Exactly solvable pieces for the SU(3) Heisenberg model on the triakis triangular lattice with centred triangles, J = (1, 2/3, 1/3, 1/2)

SU(3) spins, each with three colours, sit on the infinite triakis triangular lattice with centred triangles. Its 2D cell has nine sites (A, B1, B2, C1 to C6), and A(1,0) is A shifted by (1,0) cells. Each cell's 27 bonds form four symmetry classes:
class 1, J₁ = 1: A–A(1,0), A–A(0,1), A–A(1,−1) (making a connected net)
class 2, J₂ = 2/3: A–B1, A–B1(−1,0), A–B1(0,−1), A–B2, A–B2(0,−1), A–B2(1,−1) (making a connected net)
class 3, J₃ = 1/3: A–C1, A–C1(1,−1), A–C2, A–C2(0,−1), A–C3, A–C3(0,−1), A–C4(−1,0), A–C4(0,−1), A–C5, A–C5(−1,0), A–C6, A–C6(1,0) (spokes, making a connected net)
class 4, J₄ = 1/2: B1–C2, B1–C4, B1–C5, B2–C1, B2–C3, B2–C6(0,1) (spokes, making three-arm stars)
H = Σ J Pᵢⱼ counts each bond once, and Pᵢⱼ swaps two sites' colours. Bound the ground-state energy per site, e.

Decimal bounds are rounded outwards (lower ones down, upper ones up). Gaps and percentages come from the printed numbers.

Let pₖ be the mean of ⟨P⟩ over class k. The classes have 1/3, 2/3, 4/3 and 2/3 bonds per site, so e = (1/3)p₁ + (4/9)p₂ + (4/9)p₃ + (1/3)p₄. An operator inequality on a small piece, averaged over its symmetry copies, constrains p₁, p₂, p₃ and p₄ in any state. Minimizing e under such constraints gives a lower bound. A piece's sites are numbered as listed. The sum C of all swaps within a set equals Σ (column − row) over the boxes of its Young diagram, which has at most three rows, and subsets' diagrams combine by the Littlewood–Richardson rule. Diagrams are given by row lengths, in the order of the C terms.

Single bonds allow −1 ≤ p₁, p₂, p₃, p₄ ≤ 1, so e ≥ −14/9, with the optimum p = (−1, −1, −1, −1).

Stars.
(a) On the six-arm star {B1, A, C2, C4, C5, A(1,0), A(0,1)}, P₁₂+P₁₃+P₁₄+P₁₅+P₁₆+P₁₇ = C(1…7) − C(2…7) has minimum −2, at [3,3,1] [3,3] (C = 1, 3), [4,2,1] [4,2] (C = 3, 5) and [5,1,1] [5,1] (C = 7, 9), and next −1. Its bonds 1–2, 1–6, 1–7 (class 2) and 1–3, 1–4, 1–5 (class 4) give 3p₂ + 3p₄ ≥ −2, which the last optimum's −6 violates.
(b) On the twelve-arm star {A, B1, B2, A(1,0), A(−1,0), A(0,1), A(0,−1), B1(−1,0), B1(0,−1), B2(0,−1), A(1,−1), A(−1,1), B2(1,−1)}, P₁₂+P₁₃+P₁₄+P₁₅+P₁₆+P₁₇+P₁₈+P₁₉+P₁,₁₀+P₁,₁₁+P₁,₁₂+P₁,₁₃ = C(1…13) − C(2…13) has minimum −2, at [6,6,1] [6,6] (C = 22, 24), [7,5,1] [7,5] (C = 24, 26), [8,4,1] [8,4] (C = 28, 30) and others, and next −1. Its six class-1 and six class-2 bonds give 6p₁ + 6p₂ ≥ −2, which the last optimum's −12 violates.
(c) On the 18-arm star {A, C1, C2, C3, C5, C6, A(1,0), A(−1,0), A(0,1), A(0,−1), C2(0,−1), C3(0,−1), C4(−1,0), C4(0,−1), C5(−1,0), C6(1,0), A(1,−1), A(−1,1), C1(1,−1)}, the sum of the 18 swaps = C(1…19) − C(2…19) has minimum −2, at [9,9,1] [9,9] (C = 61, 63), [10,8,1] [10,8] (C = 63, 65), [11,7,1] [11,7] (C = 67, 69) and others, and next −1. Its six class-1 and twelve class-3 bonds give 6p₁ + 12p₃ ≥ −2, which the last optimum's −18 violates.
By (a), (b) and (c), e = (1/9)(3p₂ + 3p₄) + (1/54)(6p₁ + 6p₂) + (1/27)(6p₁ + 12p₃) ≥ −2/9 − 1/27 − 2/27 = −1/3, now at p = (−1/3, 0, 0, −2/3).

Simplices gain nothing, as p = (−1/3, 0, 0, −2/3) still satisfies all 6 inequalities kept for these pieces, which aren't listed here.

Complete multipartite pieces gain nothing, as p = (−1/3, 0, 0, −2/3) still satisfies all 30 inequalities kept for these pieces, which aren't listed here.

Pieces with weighted inner bonds.
(d) On the 7-site piece {B1, C2, C4, C5, A, A(1,0), A(0,1)}, 3(P₁₂+P₁₃+P₁₄+P₁₅+P₁₆+P₁₇) + P₅₆+P₅₇+P₆₇ = 3C(1…7) − 3C(2…7) + C(5…7) has minimum −6, at [3,2,2] [3,2,1] [1³] (C = −1, 0, −3), [3,3,1] [3,3] [2,1] (C = 1, 3, 0), [4,2,1] [4,2] [2,1] (C = 3, 5, 0) and others, and next −3. Its bonds 5–6, 5–7, 6–7 (class 1), 1–5, 1–6, 1–7 (class 2) and 1–2, 1–3, 1–4 (class 4), counted with their weights, give 3p₁ + 9p₂ + 9p₄ ≥ −6, which the last optimum's −7 violates.
The new optimum also rests on a piece of an earlier kind.
(e) On the 24-arm star {A, B1, B2, C1, C2, C3, C5, C6, A(1,0), A(−1,0), A(0,1), A(0,−1), B1(−1,0), B1(0,−1), B2(0,−1), C2(0,−1), C3(0,−1), C4(−1,0), C4(0,−1), C5(−1,0), C6(1,0), A(1,−1), A(−1,1), B2(1,−1), C1(1,−1)}, the sum of the 24 swaps = C(1…25) − C(2…25) has minimum −2, at [12,12,1] [12,12] (C = 118, 120), [13,11,1] [13,11] (C = 120, 122), [14,10,1] [14,10] (C = 124, 126) and others, and next −1. Its six class-1, six class-2 and twelve class-3 bonds give 6p₁ + 6p₂ + 12p₃ ≥ −2, which the last optimum's −2 just meets.
By (c), (e) and (d), e = (1/54)(6p₁ + 12p₃) + (1/54)(6p₁ + 6p₂ + 12p₃) + (1/27)(3p₁ + 9p₂ + 9p₄) ≥ −1/27 − 1/27 − 2/9 = −8/27, now at p = (−1/3, 0, 0, −5/9).

Trial states give upper bounds.
A group of n sites, antisymmetrized in n colours, has P = −1 inside. Between groups of n and m sites with s colours in common, ⟨P⟩ = s/(nm).
Colour {A, A(0,−1), B2(0,−1)} with 1,2,3, {B1, C2, C4} with 1,2,3, {B2, C1, C3} with 1,2,3, {C5} with 1, {C6} with 1, {B1(0,1), C4(0,1), C5(0,1)} with 1,2,3, {C1(0,1)} with 1, {C2(0,1)} with 1, {C3(0,1)} with 1 and {C6(0,1)} with 1, and repeat by (1,0) and (1,−2). Then p₁ = (−1 + 5 × 1/3)/6 = 1/9, p₂ = (2 × (−1) + 10 × 1/3)/12 = 1/9, p₃ = 1/3 and p₄ = (6 × (−1) + 6 × 1/3)/12 = −1/3, so e ≤ 10/81 < 0.1235.
Random colours have e = 14/27, and the trial state gains 32/81 on that.

Each row keeps the pieces above it, except in the last column. Gaps run from the exact fractions above to the 10/81 of the trial state, relative to that gain.
pieces added | inequalities kept for these pieces (the strongest for each left side) | e ≥ | gap | e ≥ from these and single bonds
single bonds | 8 | −1.5556 | 425% | −1.5556
stars | 17 | −0.3334 | 116% | −0.3334
simplices | 6 | −0.3334 | 116% | −0.6667
complete multipartite pieces | 30 | −0.3334 | 116% | −0.5278
pieces with weighted inner bonds | 202 | −0.2963 | 106% | −0.4424
The last column also rests on:
  p₁ + 2p₂ + 2p₃ + p₄ ≥ −2, from equal weights on the tetrahedron {A, B1, C2, A(0,1)}
  2p₃ + 2p₄ ≥ −2, from equal weights on the square {A, B1, C2, C5} (opposite corners first)
  2p₁ + 3p₂ + 2p₃ + 2p₄ ≥ −3, from equal weights on the complete multipartite graph of 1 + 1 + 4 sites {A, B1, C2, C5, A(1,0), A(0,1)}
  p₁ + 4p₂ + 4p₃ ≥ −3, from equal weights on the complete multipartite graph of 1 + 1 + 4 sites {A, A(1,0), B1, C5, C6(1,0), B2(1,−1)}
  5p₁ + 4p₂ + 4p₃ ≥ −3, from equal weights on the complete multipartite graph of 1 + 1 + 6 sites {A, A(1,0), B1, C5, A(0,1), C6(1,0), A(1,−1), B2(1,−1)}
  2p₁ + 4p₂ + 5p₃ + 4p₄ ≥ −5, from weights 2 (1–2, 1–3, 1–4, 1–5, 2–3, 2–4, 2–5) and 1 (4–5) on the 5-site piece {A, B1, C2, C5, A(1,0)}
  12p₁ + 8p₂ + 8p₃ + 2p₄ ≥ −6, from weights 4 (1–2), 2 (1–3, 1–4, 1–5, 1–6, 1–7, 1–8, 2–3, 2–4, 2–5, 2–6, 2–7, 2–8) and 1 (5–6, 7–8) on the 8-site piece {A, A(1,0), A(0,1), A(1,−1), B1, C5, C6(1,0), B2(1,−1)}
  18p₁ + 14p₂ + 12p₃ + 2p₄ ≥ −8, from weights 6 (1–2), 3 (1–3, 1–4, 1–5, 1–6, 1–7, 1–8, 2–3, 2–4, 2–5, 2–6, 2–7, 2–8) and 1 (3–4, 3–5, 6–7, 6–8) on the 8-site piece {A, A(1,0), B1, C5, A(0,1), B2(1,−1), C6(1,0), A(1,−1)}
  for simplices, e = (1/9)p₁ + (1/9)p₄ + (2/9)(p₁ + 2p₂ + 2p₃ + p₄) ≥ −1/9 − 1/9 − 4/9 = −2/3
  for complete multipartite pieces, e = (1/18)(2p₃ + 2p₄) + (1/9)(2p₁ + 3p₂ + 2p₃ + 2p₄) + (1/144)(p₁ + 4p₂ + 4p₃) + (1/48)(5p₁ + 4p₂ + 4p₃) ≥ −1/9 − 1/3 − 1/48 − 1/16 = −19/36
  for pieces with weighted inner bonds, e = (31/486)(2p₁ + 4p₂ + 5p₃ + 4p₄) + (17/2916)(3p₁ + 9p₂ + 9p₄) + (7/972)(12p₁ + 8p₂ + 8p₃ + 2p₄) + (11/1944)(18p₁ + 14p₂ + 12p₃ + 2p₄) ≥ −155/486 − 17/486 − 7/162 − 11/243 = −215/486
Of the inequalities kept in all rows together, 242 aren't printed above, as no bound in the table needs them.

So −0.2963 ≤ e ≤ 0.1235. The trial state leaves slack 20/3 in (c), 22/3 in (e) and 13/3 in (d). Multiplied by 1/54, 1/54 and 1/27, that is 29.4%, 32.4% and 38.2% of the gap of 34/81. With e ≤ 10/81, single bonds and the lettered inequalities force p₃ ≥ −0.667.

Varying J₄ alone also uses:
  3p₄ ≥ −2, from equal weights on the three-arm star {B1, C2, C4, C5}
  6p₂ + 12p₃ ≥ −2, from equal weights on the 18-arm star {A, B1, B2, C1, C2, C3, C5, C6, B1(−1,0), B1(0,−1), B2(0,−1), C2(0,−1), C3(0,−1), C4(−1,0), C4(0,−1), C5(−1,0), C6(1,0), B2(1,−1), C1(1,−1)}
The bound is then a broken line:
J₄ | optimal p | e ≥
0 to 1/4 | (0, −1/3, 0, −1/3) | −4/27 − (2/9)J₄
1/4 to 1/2 | (−1/3, 0, 0, −5/9) | −1/9 − (10/27)J₄
1/2 to 2 | (0, 0, −1/6, −2/3) | −2/27 − (4/9)J₄